Ground-state conditions that use the Hamiltonian: 5 electrons in 6 orbitals of H₃C···H···AlH₂ with H1 1.12 Å from C and 2.25 Å from Al

The reacting complex H₃C···H···AlH₂, with H1 1.12 Å from C and 2.25 Å from Al, in a straight line. Bond lengths in Å: Al–H8 1.55. We keep 5 electrons in 6 localized ROHF/6-31G orbitals of the doublet, and freeze the other 20. Filled in the mean field: 1 = σ(H1–C), 2 = σ(Al–H8). Half filled: 3 = sp(Al). Empty: 4 = p(Al), 5 = σ*(Al–H8), 6 = σ*(H1–C).

H = Σ h_pq E_pq + ½ Σ (pq|rs)(E_pq E_rs − δ_qr E_ps), where E_pq = a_p†a_q + b_p†b_q, and a and b annihilate up and down electrons. Our bounds are for this finite model, defined by these rounded integrals, with h_pq = h_qp, (pq|rs) = (qp|rs) = (rs|pq) and all others zero. Repulsion integrals under 4 were replaced by their mean field. All energies are in millihartree.
h11 = −1895, h22 = −1591, h33 = −1318, h44 = −1124, h55 = −984, h66 = −998, h12 = −16, h13 = −3, h15 = −19, h16 = −119, h23 = −34, h25 = 51, h26 = 8, h35 = −67, h36 = −47, h56 = 39
(11|11) = 653, (11|22) = 160, (11|33) = 281, (11|44) = 187, (11|55) = 174, (11|66) = 617, (22|22) = 526, (22|33) = 270, (22|44) = 280, (22|55) = 445, (22|66) = 169, (33|33) = 351, (33|44) = 285, (33|55) = 277, (33|66) = 285, (44|44) = 312, (44|55) = 278, (44|66) = 194, (55|55) = 416, (55|66) = 181, (66|66) = 628
(13|13) = 29, (16|16) = 153, (23|23) = 27, (24|24) = 23, (25|25) = 106, (34|34) = 32, (35|35) = 31, (36|36) = 27, (45|45) = 20
(11|13) = −66, (11|15) = 11, (11|16) = 42, (11|23) = 25, (11|25) = 13, (11|35) = −13, (11|36) = 69, (22|13) = 21, (22|15) = 4, (22|16) = 16, (22|23) = −43, (22|25) = −98, (22|35) = 62, (22|36) = −33, (22|56) = −11, (33|12) = 4, (33|13) = 26, (33|16) = 34, (33|23) = 28, (33|25) = 19, (33|26) = −8, (33|36) = −19, (44|13) = 24, (44|16) = 22, (44|23) = 13, (44|25) = 26, (44|26) = −6, (44|36) = −30, (55|13) = 22, (55|16) = 19, (55|23) = −33, (55|25) = −83, (55|35) = 40, (55|36) = −31, (55|56) = −6, (66|13) = −55, (66|15) = 10, (66|16) = 57, (66|23) = 25, (66|25) = 14, (66|35) = −12, (66|36) = 66
(13|15) = −4, (13|16) = 31, (13|23) = 4, (13|36) = −21, (14|34) = 5, (15|35) = 4, (16|23) = 5, (16|36) = −23, (16|56) = 4, (23|25) = 36, (23|26) = −6, (23|35) = −4, (24|34) = 16, (24|45) = 19, (24|46) = −5, (25|26) = −6, (25|35) = −29, (25|56) = 4, (34|45) = 9, (34|46) = −9, (35|56) = −7

We want to raise a lower bound on the energy E of the lowest doublet by using that it is an eigenstate, and not just any state. The variational 2-RDM (two-electron reduced density matrix) lower bound, or bootstrap, is a semidefinite program. Its unknowns are the one- and two-body moments (expectation values), and it minimizes ⟨H⟩ under conditions that the true state meets. The moments that it finds, the minimizer, need not be those of any state. They can be taken real, and averaged over spin rotations and the changes of orbitals' signs that leave H unchanged. For an open shell, averaging over rotations makes the program smaller but the bound weaker. They obey the sum rules ⟨N⟩ = 5, ⟨E_pq N⟩ = 5⟨E_pq⟩ and ⟨S²⟩ = ¾. The usual conditions are ⟨O†O⟩ ≥ 0 for every O that removes two electrons (the P condition), adds two (Q) or moves one (G), and each splits into a singlet and a triplet block by the spin of O. We first tried the removal and attachment conditions below on top of P, Q and G, with thresholds just under the exact ones, but together they closed under 1% of the gap. So, to give them more to do, we start with P alone. At each step we try further conditions, going on to larger ones, up to a limit, if none gains much. We shortlist them by their results, and from that list keep the cheapest that gains at least three quarters as much as the best.

For orbital 1, say, α1 = a1†a1, β1 = b1†b1, α1′ = 1 − α1, n1 = E11, m1 = 2 − n1, q1 = n1 − 1, S1 is its spin, and z1, s1 and d1 project on zero, single and double occupation. A configuration lists the number of electrons in each orbital. The upper bound comes from a trial state, here the lowest doublet eigenvector, at −5453.953. Its main configurations, with their weights rounded down, are 221000 97.5%, 201020 0.81%, 021002 0.71%, 210200 0.24%, 202010 0.17%, 210020 0.11%. Numbers are computed in floating point unless they are called proved. Proved bounds are rounded outwards. Unproved energies and gains can be off by 1 in their last digit, as we round them so that they add up. Working uses the printed numbers, an expectation value given without working uses the unrounded moments, and a 0 may be a small number rounded.

If O takes the state into sectors whose energies are all at least E + Δ, then ⟨O†[H, O]⟩ ≥ Δ⟨O†O⟩. With O a combination of single annihilators (removal) or creators (attachment), this is a matrix condition on the two-body moments, as in the extended Koopmans theorem.

We need proved thresholds Δ. The trial state proves E ≤ −5453.953, and P, Q and G prove these bounds on the neighbouring sectors, all rounded outwards.
Removing an electron gives a singlet, at least −5197.365, or a triplet, at least −5011.222. So removal energies are at least −5197.365 − (−5453.953) ≥ 256.
Adding an electron gives a singlet, at least −5392.032, or a triplet, at least −5419.299. So attachment energies are at least −5419.299 − (−5453.953) ≥ 34.

Step 1. P alone gives −7199.509, which leaves a gap of 1745.556. We show a few of the moments, rounded, in units of 10⁻³. We mostly pick ones that differ a lot from the trial state's, or that a test below depends on.
moment | meaning | trial state | minimizer
q3 | excess electrons in sp(Al) | −1 | −954
z1 | σ(H1–C) empty | 8 | −1481
z2 | σ(Al–H8) empty | 11 | −1398
m1m2 | holes in σ(H1–C) times holes in σ(Al–H8) | 0 | 3762
S1·S2 | spin correlation of σ(H1–C) and σ(Al–H8) | 0 | −1438
E32 | an electron from σ(Al–H8) to sp(Al) | 12 | −278
E52 | an electron from σ(Al–H8) to σ*(Al–H8) | 6 | −407
Against the trial state, the minimizer changes the terms of H that move no electrons by −1631.33. Among the others, it saves most on moving an electron from σ(Al–H8) to σ*(Al–H8) (−83.53), then an electron from σ(Al–H8) to sp(Al) (−36.45), then an electron from σ(H1–C) to sp(Al) (−29.22).

The largest Δ at which each condition holds in the trial state is 269 for removal and 58 for attachment, and in the minimizer 977 and −46. That leaves out the eigenvectors of the right-hand side's matrix with eigenvalues under 0.0001.

At each step we search separately for broken removal and attachment inequalities, and reserve up to two numbered tests for them in this step, and up to one in each later step, even if other kinds of test promise more. To find the other numbered tests, we scan thousands of simple inequalities at the minimizer, and pick a few that it breaks, favouring short ones with a large estimated gain.

(1) This tests the energy of adding an electron to p(Al), with O = a4†. We write out the commutator's largest terms, with the moments as plain numbers, and add the others last.
⟨O†[H, O]⟩ = ⟨269 q3 − 268.5 m2 − 187 m1 + 56 + 268 n5 + 33 E52 + 43 E31 + …⟩ = 269(−0.9542) − 268.5(−0.3982) − 187(−0.4807) + 56 + 268(0.0691) + 33(−0.4066) + 43(−0.1785) + 3.68 ≈ −2.77
⟨O†O⟩ = ⟨1 − ½ n4⟩ = 1
With Δ = 34, ⟨O†[H, O]⟩ − Δ⟨O†O⟩ = −2.77 − 34(1) = −36.77, which is impossible. The trial state gives 24.14. Mixing in 36.77/60.91 ≈ 60% of the trial state would repair it, so alone it can close at most that much of the gap.

(2) An orbital that is empty or doubly occupied acts as a spin ½ (Anderson's pseudospin), which adding a pair flips. W = ¼[(n1 − 1)(n2 − 1) − (E12² + E21²)] is a product of the pseudospins of σ(H1–C) and σ(Al–H8). It is ¼ or −¾ if neither is singly occupied, and otherwise 0. So W ≤ ¼(1 − s1).
⟨¼(1 − s1) − W⟩ = ⟨¼ m2 + ½ z1 − ¼ m1m2 + ½ E21²⟩ = ¼(−398) + ½(−1481) − ¼(3762) + ½(0) = −1780.5, which is impossible. The trial state gives 10.1.

Erdahl's T2 condition is ⟨O†O + OO†⟩ ≥ 0 for any sum O of products of a creator followed by two annihilators. The three-body terms cancel. Three sets in braces give the orbitals for each of O's three factors. We can ask that a few orbitals have a positive reduced density matrix, with only the electron numbers and spins that the other orbitals can complete. Its higher moments are new unknowns, shared with any other condition on those orbitals.
A condition's cost is its number of Lagrange multipliers: one for an equation or inequality, and r(r + 1)/2 for each spin block with r rows, which makes 2034 for P, Q and G. Its least eigenvalue is that of its matrix at the current minimizer, in the moments' units, with a row for each distinct product of operators. Its gain is the rise in the bound when we add it and solve again. A density matrix has a row for each allowed state. Higher moments are chosen to make the least eigenvalue as large as possible, even where kept conditions share them.
To search for good orbitals for a type of condition, we estimate the gains of many choices, solve with up to three of the most promising, and list the best. Other candidates may just take the orbitals of a numbered test. In all we solve with 12 conditions, and list 10.
condition | cost | least eigenvalue | gain
(1) alone | 1 | – | 90.299
density matrix of {1,2} | 15 | −890 | 1163.315
removal energies ≥ 256 | 21 | – | 0.000
attachment energies ≥ 34 | 21 | – | 134.432
(2) for every choice of orbitals | 30 | – | 582.009
T2 on {2}†{1}{1,3,4,5,6} | 55 | −3597 | 1265.883
triplet Q | 120 | −255 | 779.978
singlet Q | 231 | −1500 | 1648.945
triplet G | 666 | −1749 | 1440.693
singlet G | 666 | −3749 | 1729.572
We keep singlet Q, and the gap falls to 96.611.

Step 2.
moment | meaning | trial state | minimizer
m1m2 | holes in σ(H1–C) times holes in σ(Al–H8) | 0 | 1373
q3n4 | excess electrons in sp(Al) times electrons in p(Al) | −5 | 817
S1·S2 | spin correlation of σ(H1–C) and σ(Al–H8) | 0 | 342
S3·S4 | spin correlation of sp(Al) and p(Al) | 0 | 328
E32 | an electron from σ(Al–H8) to sp(Al) | 12 | 64

(3) This tests the energy of removing an electron from p(Al), with O = b4.
⟨O†[H, O]⟩ = ⟨−134.5 q3n4 + 134.25 m2n4 + 93.5 m1n4 − 28 n4 + 32 S3·S4 + 30 E63n4 − 16 E42E34 + …⟩ = −134.5(0.8171) + 134.25(0.6529) + 93.5(0.7512) − 28(0.4987) + 32(0.3281) + 30(0.2693) − 16(−0.38) + (−17.57) ≈ 41.11
⟨O†O⟩ = ⟨½ n4⟩ = 0.2493
With Δ = 256, ⟨O†[H, O]⟩ − Δ⟨O†O⟩ = 41.11 − 256(0.2493) ≈ −22.71, which is impossible. The trial state gives 1.21.

(4) An odd number of electrons in σ(H1–C) and σ(Al–H8) leaves a net spin. With Y = m1 − m2 + 1 and T = S1 − S2 − 2 S5, Y + 2Tz is odd, so its square is at least 1, and averaging over rotations gives 3Y² + 4T² ≥ 3.
⟨Y²⟩ = ⟨1 + 3 m1 − m2 + 2 z1 + 2 z2 − 2 m1m2⟩ = 1000 + 3(15) − 46 + 2(19) + 2(25) − 2(1373) = −1659
⟨T²⟩ = ⟨¾ s1 + ¾ s2 + 3 s5 − 2 S1·S2 − 4 S1·S5 + 4 S2·S5⟩ = ¾(−23) + ¾(−4) + 3(−9) − 2(342) − 4(1) + 4(−3) ≈ −747
⟨3Y² + 4T² − 3⟩ = 3(−1659) + 4(−747) − 3000 = −10965, which is impossible. The trial state gives 229.

The stability condition is ⟨[O†, [H, O]]⟩ ≥ 0 for every combination O of the E_pq, which keeps N and S and so can't lower the energy.
We solve with 11 conditions, and list 9.
condition | cost | least eigenvalue | gain
(4) alone | 1 | – | 25.652
(3) alone | 1 | – | 5.162
T2 on {2,3}†{1}{6} | 13 | −707 | 31.858
removal energies ≥ 256 | 21 | – | 5.162
attachment energies ≥ 34 | 21 | – | 0.000
triplet Q | 120 | −242 | 73.789
triplet G | 666 | −242 | 78.009
singlet G | 666 | −711 | 88.457
stability condition | 666 | – | 0.000
The last addition has raised the gain of removal energies ≥ 256 from 0.000 to 5.162. We keep triplet Q, and the gap falls to 22.822.

Step 3.
moment | meaning | trial state | minimizer
d5 | σ*(Al–H8) doubly occupied | 9 | 33
n4 | electrons in p(Al) | 7 | 84
q3 | excess electrons in sp(Al) | −1 | −48
S4·S5 | spin correlation of p(Al) and σ*(Al–H8) | 0 | 5
E52² | a pair from σ(Al–H8) to σ*(Al–H8) | −180 | −317

(5) W = S3·S5 − 2 S4·S5 vanishes unless σ*(Al–H8) has an unpaired electron. If only orbital 3 has one too, W ≥ −¾, and if only 4 has, W ≥ −½. If both have, W is −¼ in the quartet and ¼ ± ½√7 in the doublets. So, rounding down, W ≥ −(9/8) s5.
⟨(9/8) s5 + S3·S5 − 2 S4·S5⟩ = (9/8)(−42) + (−2) − 2(5) ≈ −59, which is impossible. The trial state gives 2.3.

(6) The spin of σ*(Al–H8) can't pair fully with σ(Al–H8) and sp(Al) at once. They have spin j ≤ 1, and its product with a spin ½ is at least −(j + 1)/2. So S5·(S2 + S3) ≥ −s5.
⟨s5 + S2·S5 + S3·S5⟩ = −42 + 0 + (−2) = −44, which is impossible. The trial state gives 2.1.

condition | cost | least eigenvalue | gain
(6) alone | 1 | – | 2.779
(5) alone | 1 | – | 2.094
T2 on {5}†{4}{2,5} | 13 | −29 | 3.208
removal energies ≥ 256 | 21 | – | 0.002
attachment energies ≥ 34 | 21 | – | 0.000
(6) for every choice of orbitals | 60 | – | 3.765
triplet G | 666 | −25 | 9.958
singlet G | 666 | −95 | 15.413
The last addition has cut the gain of removal energies ≥ 256 from 5.162 to 0.002. We keep singlet G, and the gap falls to 7.409.

Step 4. The unit is now 10⁻⁴.
moment | meaning | trial state | minimizer
q3 | excess electrons in sp(Al) | −15 | −184
z2 | σ(Al–H8) empty | 110 | 175
m1m2 | holes in σ(H1–C) times holes in σ(Al–H8) | 5 | 311
S2·S5 | spin correlation of σ(Al–H8) and σ*(Al–H8) | 0 | −36
E61² | a pair from σ(H1–C) to σ*(H1–C) | −1690 | −2049
Against the trial state, the minimizer changes the terms of H that move no electrons by +9.71. Among the others, it saves most on moving a pair from σ(H1–C) to σ*(H1–C) (−5.48), then an electron from σ(H1–C) to σ*(H1–C) (−4.07), then a pair from σ(Al–H8) to σ*(Al–H8) (−2.12).

(7) The spin of σ*(Al–H8) can couple to σ(Al–H8) only while that holds one electron, and S2·S5 is −¾ in a singlet and ¼ in a triplet. So S2·S5 ≥ −¾ s2.
⟨¾ s2 + S2·S5⟩ = ¾(−98) + (−36) = −109.5, which is impossible. The trial state gives 29.

(8) An odd number of electrons in σ*(H1–C) leaves a net spin. With Y = n6 − 1 and T = 2 S2 − S6, Y + 2Tz is odd, so 3Y² + 4T² ≥ 3.
⟨Y²⟩ = ⟨1 − n6 + 2 d6⟩ = 10000 − 211 + 2(106) = 10001
⟨T²⟩ = ⟨3 s2 + ¾ s6 − 4 S2·S6⟩ = 3(−98) + ¾(−1) − 4(43) ≈ −467
⟨3Y² + 4T² − 3⟩ = 3(10001) + 4(−467) − 30000 = −1865, which is impossible. The trial state gives 465. So alone it can close at most 1865/2330 ≈ 80% of the gap.

We solve with 9 conditions, and list 8.
condition | cost | least eigenvalue | gain
(8) alone | 1 | – | 0.643
density matrix of {2,5} | 15 | −20 | 1.064
attachment energies ≥ 34 | 21 | – | 0.000
removal energies ≥ 256 | 21 | – | 0.000
(8) for every choice of orbitals | 30 | – | 1.946
(7) for every choice of orbitals | 30 | – | 2.492
T2 on {1,2,5,6}†{2}{5} | 46 | −82 | 1.344
triplet G | 666 | −92 | 5.059
We keep triplet G, and the gap falls to 2.350.

Step 5.
moment | meaning | trial state | minimizer
q3 | excess electrons in sp(Al) | −15 | −126
z2 | σ(Al–H8) empty | 110 | 139
m1m2 | holes in σ(H1–C) times holes in σ(Al–H8) | 5 | 230
E32E52 | electrons from σ(Al–H8) to sp(Al) and from σ(Al–H8) to σ*(Al–H8) | −417 | −531
E42E43 | electrons from σ(Al–H8) to p(Al) and from sp(Al) to p(Al) | −499 | −715

(9) This tests the amplitude for moving two electrons from σ(Al–H8) and sp(Al) to p(Al) with the T2 operators u = b2†a2b4 and v = a4†a2a3, writing (u,v) for ⟨u†v + vu†⟩.
(u,u) = ⟨α2β2′β4 + α2′β2β4′⟩ = ⟨½ m2 − z2 − ⅔ S2·S4⟩ = ½(284) − 139 − ⅔(4) ≈ 0.3
(v,v) = ⟨α2α3α4′ + α2′α3′α4⟩ = ⟨½ − ¼ m2 + ½ q3 − ¼ n4 − ¼ m2q3 + ¼ m2n4 − ¼ q3n4 + ⅓ S2·S3 − ⅓ S2·S4 − ⅓ S3·S4⟩ = 5000 − ¼(284) + ½(−126) − ¼(187) − ¼(−115) + ¼(258) − ¼(−158) + ⅓(2) − ⅓(4) − ⅓(4) = 4950
(u,v) = ⟨a4†b4†b2a3⟩ = ⟨½ E42E43⟩ = ½(−715) = −357.5
For O = 20u + v, (O,O) = 400(0.3) + 4950 + 40(−357.5) = −9230, which is impossible. The trial state gives 2710.

T1 is like T2, but for products of three annihilators. Braces limit O to some orbitals.
We solve with 21 conditions, and list 11.
condition | cost | least eigenvalue | gain
attachment energies ≥ 34 | 21 | – | 0.000
removal energies ≥ 256 | 21 | – | 0.000
(7) for every choice of orbitals | 30 | – | 0.017
T1 on {1,3,6} | 37 | −14 | 0.133
T2 on {2,4}†{2}{3,4} | 46 | −27 | 0.350
T2 on {2,3}†{2}{2,3,5} | 65 | −18 | 0.105
T2 on {2,3}†{2,5}{2,3,5} | 157 | −58 | 0.532
T2 on {2,5}†{3,5}{2,3,5} | 157 | −34 | 0.317
T1 on {3,4}{2,3,5}{2,4,5} | 181 | −32 | 0.824
T1 on {2,3,4,5} | 220 | −41 | 0.891
density matrices of {1,3,6}, {2,3,4} and {2,3,5} | 312 | −5.4 | 1.658
We keep the density matrices of {1,3,6}, {2,3,4} and {2,3,5}, and the gap falls to 0.692.

How much does the threshold matter? The least attachment energy, from the sectors' lowest eigenvalues, is 37.4. We impose the attachment condition with several thresholds, valid or not.
Δ | bound at the start | with our other additions
−66 | −7199.509 | −5454.645
34 | −7065.077 | −5454.645
63 | −6903.388 | −5453.393
78 | −6790.353 | −5435.546
158 | −6285.463 | over 100 above the trial state
From Δ = 63 on, a result lies above the trial state's −5453.953. So a threshold that is only guessed can give a false bound.

T2′ extends T2 by letting each of its two squares add its own single annihilators, on any of the same orbitals, to O.
Our five additions cost 1995. Leaving out each addition in turn would lose 0.866, 0.000, 2.187, 0.202 and 1.658. So triplet Q could now be dropped. For comparison, P, Q and G leave 2.350 alone, or 0.021 with all of T2′.

For the member of the multiplet with Sz = S, which S₊ annihilates, instead of the average over rotations, P, Q and G alone would cost 5772 and leave an energy gap of 0.389.

For the conditions that we kept, the Lagrange multipliers write H as a constant plus terms with nonnegative expectation values (a sum-of-squares certificate, too long to print). Rounding them and the trial state, checking in exact arithmetic and rounding the result outwards proves −5454.646 ≤ E ≤ −5453.953.
Evaluating the certificate in the trial state shows where the remaining gap is, rounded so as to add up: 0.141 in P, 0.144 in singlet Q, 0.200 in singlet G, 0.131 in triplet G and 0.076 in the density matrices of {1,3,6}, {2,3,4} and {2,3,5}. The other condition has under 0.001.